Thermal magnetization of the spin-½ transverse-field Ising antiferromagnet on the branched chain at T = 4

The infinite branched chain has sites A, B and C in each cell (x). The bonds are A–B, A–C, A–C(−1) and their translates, where a bare letter means cell 0. Each site has Pauli matrices X, Y, Z, and H is the sum of XᵢXⱼ over bonds and −Zᵢ over sites. Bound ⟨Z₁⟩, where spin 1 is on A, in any equilibrium state at temperature T = 4 that has all of H's symmetries.

Bounds are rounded outwards (lower ones down, upper ones up), unless marked "about". Gaps come from the printed numbers.

In equilibrium no local operator a can lower the free energy, which gives the energy–entropy balance ⟨a†[H,a]⟩/T ≥ ⟨a†a⟩ ln(⟨a†a⟩/⟨aa†⟩). The right side is convex, and so at least its tangent (1 + t)⟨a†a⟩ − c⟨aa†⟩ whenever c ≥ eᵗ.

Number the nearby sites 2 = B, 3 = C, 4 = C(−1). Then [H, X₁] = −2iY₁ and [H, Z₁] = −2iY₁X₂ − 2iY₁X₃ − 2iY₁X₄, and so on. Symmetry, with complex conjugation, reduces the averages needed below to m₁ = ⟨Z₁⟩, m₂ = ⟨X₁X₂⟩ and m₃ = ⟨X₁X₃⟩. Each inequality is scaled to whole numbers.

For a lower bound:
a = X₁ has ⟨a†a⟩ = 1, ⟨aa†⟩ = 1 and ⟨a†[H,a]⟩ = 2m₁, and with t = 0, c = 1 gives m₁ ≥ 0.
So m₁ ≥ 0.

For an upper bound:
a = X₁ − iY₁ has ⟨a†a⟩ = 2 + 2m₁, ⟨aa†⟩ = 2 − 2m₁ and ⟨a†[H,a]⟩ = 4 + 4m₁ − 2m₂ − 4m₃, and with t = 1, c = 11/4 gives 5 − 17m₁ − m₂ − 2m₃ ≥ 0.
As no m exceeds 1 in size, m₁ ≤ 8/17, about 0.471.

Imposing this for every a on k connected sites, at 12 equally spaced t up to ±1.1, with stationarity and positive density matrices on k + 1 sites, is a semidefinite program. Gaps are relative to a 14-site cluster's uncertified 0.23.
k | shapes of k sites | unknown averages | m₁ ≥ | m₁ ≤ | gap | time
1 | 3 | 9 | 0.109 | 0.400 | 127% | 0.2 s
2 | 2 | 35 | 0.168 | 0.299 | 57% | 0.3 s
3 | 3 | 131 | 0.196 | 0.268 | 31% | 4 s

At k = 3, the range is [−0.905, 0.905] without the balance inequalities, [0.195, 0.378] with only the negative t, [0.164, 0.271] with only the positive t, and [0.192, 0.269] with four t up to ±0.9. Leaving out stationarity gives [0.181, 0.280]. At other temperatures, with the t spaced to suit, it is [0.059, 0.065] at T = 16, [0.112, 0.133] at T = 8, [0.291, 0.485] at T = 2 and [0.344, 0.683] at T = 1.